Blume–Capel model on the three-layer bcc(100) film, with J₁, J₂ and D

The infinite three-layer bcc(100) film consists of the integer points (x, y, z) with x ≡ y ≡ z mod 2 and z = 0, 2 (type A) or 1 (type B), with metric R² = x² + y² + z². Each site has a spin S = 0 or ±1, and H = Σ J SᵢSⱼ + Σ D Sᵢ², counting each pair once, with couplings labelled by symmetry class.

class | R² | example | pairs per site
1 | 3 | (0,0,0) to (1,1,1), A–B | 8/3
2 | 4 | (0,0,0) to (2,0,0), A–A, Δz = 0 | 4/3

Bound the ground-state energy per site, E₀, for (J₁, J₂, D) = (−10, 8, 15), (−12, 13, 20) and (5, 4, 7).

With spatial averages Q = ⟨S²⟩ and C = ⟨SᵢSⱼ⟩, the energy per site is E = (8/3)J₁C₁ + (4/3)J₂C₂ + (2/3)DQ_A + (1/3)DQ_B. An inequality that holds in every state of a small cluster can be averaged over all the cluster's symmetry images. That makes it a linear constraint on these moments in any configuration, periodic or not. Below, a, b, c, … are the values on a cluster's sites, in order, and brackets give the classes of their pairs. Each step adds a constraint that the last optimum violates, and minimizes E again. The steps were picked from a wider search, with the final certificate known.

For (−10, 8, 15), E = 10Q_A + 5Q_B − (80/3)C₁ + (32/3)C₂. Term by term, E ≥ −112/3 at the moments (Q_A, Q_B, C₁, C₂) = (0, 0, 1, −1).
On the pair a (0,0,0), b (1,1,1) [types AB; in class 1], a² − ab ≥ 0 in all 3² states, so L₁ = Q_A − C₁ ≥ 0. It was −1 at the last optimum; now linear programming gives E ≥ −82/3 at (1, 0, 1, −1).
On the sites of L₁, b² − ab ≥ 0 in all 3² states, so L₂ = Q_B − C₁ ≥ 0. It was −1; now E ≥ −67/3 at (1, 1, 1, −1).
On the triangle a (0,0,0), b (2,0,0), c (1,1,1) [types AAB; ac, bc in class 1; ab in 2], a² + b² + 2c² + 2ab − 3ac − 3bc ≥ 0 in all 3³ states, so L₃ = Q_A + Q_B − 3C₁ + C₂ ≥ 0. It was −2; now E ≥ −17/3 at (0, 1, 0, −1).
On the sites of L₃, a² + b² + 2ab − ac − bc ≥ 0 in all 3³ states, so L₄ = Q_A − C₁ + C₂ ≥ 0. It was −1; now E ≥ −11/3 at (1, 1, 1/2, −1/2).
On the sites of L₃, ab − ac − bc ≥ −1 in all 3³ states, so L₅ = 1 − 2C₁ + C₂ ≥ 0. It was −1/2; now E ≥ −10/3 at (1/2, 1, 1/2, 0).
The certificate is E + 10/3 = (23/3)L₃ + (7/3)L₄ + (2/3)L₅ + (8/3)(1 − Q_B), in which no term is negative. From above, a search of periodic cells suggests S = 0 where x + y + z ≡ 0 mod 4; otherwise S = +1 (6-site cell). Per cell SᵢSⱼ sums to 8 over 16 and 0 over 8 pairs, which matches the optimum, so E₀ = −10/3.
Relative to the ordering energy (a uniformly random configuration’s energy minus this one’s), 10 + 10/3 = 40/3, the gap went 255%, 180%, 143%, 18%, 2.5%, 0, and dropping one constraint reopens it to 19% (L₃), 18% (L₄) or 2.5% (L₅). For general couplings the multipliers are (D − 4J₁ − 4J₂)/3 on L₃, (4J₁ + 4J₂ + D)/3 on L₄, (4J₂ − 2D)/3 on L₅ and (−4J₁ − 4J₂)/3 on (1 − Q_B). Varying J₂ alone, the proof holds for 15/2 ≤ J₂ ≤ 10. Above 10 the structure is beaten by S = −1 where 2x + 2y + z ≡ 0, 2 mod 8; S = +1 for 4, 6; otherwise S = 0 (6-site cell), with moments (1, 0, 0, −1).

For (−12, 13, 20), E = (40/3)Q_A + (20/3)Q_B − 32C₁ + (52/3)C₂. With L₁ to L₅, E ≥ −4 at (1, 0, 0, −1).
The certificate is E + 4 = (20/3)L₃ + (28/3)L₄ + (4/3)L₅ + (8/3)(1 − Q_A). Take S = −1 where 2x + 2y + z ≡ 0, 2 mod 8; S = +1 for 4, 6; otherwise S = 0 (6-site cell). Per cell SᵢSⱼ sums to 0 over 16 and −8 over 8 pairs, which matches the optimum, so E₀ = −4.
Relative to the ordering energy, 40/3 + 4 = 52/3, dropping one constraint reopens the gap to 12% (L₃), 38% (L₄) or 3.8% (L₅). The simpler choice of S = +1 everywhere has moments (1, 1, 1, 1), so the certificate's nonzero term is L₄ = 1, and it lies (28/3)·1 = 28/3 above the lower bound.

For (5, 4, 7), E = (14/3)Q_A + (7/3)Q_B + (40/3)C₁ + (16/3)C₂. With L₁ to L₅, E ≥ −56/3 at (0, 0, −1, −1).
On the sites of L₁, a² + ab ≥ 0 in all 3² states, so L₆ = Q_A + C₁ ≥ 0. It was −1; now E ≥ −14 at (1, 0, −1, −1).
On the sites of L₁, b² + ab ≥ 0 in all 3² states, so L₇ = Q_B + C₁ ≥ 0. It was −1; now E ≥ −35/3 at (1, 1, −1, −1).
On the sites of L₃, a² + b² + 2c² + 2ab + 3ac + 3bc ≥ 0 in all 3³ states, so L₈ = Q_A + Q_B + 3C₁ + C₂ ≥ 0. It was −2; now E ≥ −17/6 at (3/4, 1, −1/4, −1).
On the sites of L₃, a² + b² + 2ab + ac + bc ≥ 0 in all 3³ states, so L₉ = Q_A + C₁ + C₂ ≥ 0. It was −1/2; now E ≥ −7/3 at (1, 1, −1/2, −1/2).
On the sites of L₃, ab + ac + bc ≥ −1 in all 3³ states, so L₁₀ = 1 + 2C₁ + C₂ ≥ 0. It was −1/2; now E ≥ −2 at (1/2, 1, −1/2, 0).
The certificate is E + 2 = (11/3)L₈ + L₉ + (2/3)L₁₀ + (4/3)(1 − Q_B). Take S = −1 where 2x + 2y + z ≡ 1, 5 mod 8; S = +1 for 0, 2; otherwise S = 0 (6-site cell). Per cell SᵢSⱼ sums to −8 over 16 and 0 over 8 pairs, which matches the optimum, so E₀ = −2.
Relative to the ordering energy, 14/3 + 2 = 20/3, the gap went 250%, 180%, 145%, 13%, 5.0%, 0, and dropping one constraint reopens it to 18% (L₈), 7.5% (L₉) or 5.0% (L₁₀). As C₂ = −L₈ + L₉ + L₁₀ − (1 − Q_B), any configuration within ε of E₀ has −(3/4)ε ≤ C₂ ≤ (3/2)ε.

The searches whose results were kept took 0.2 s.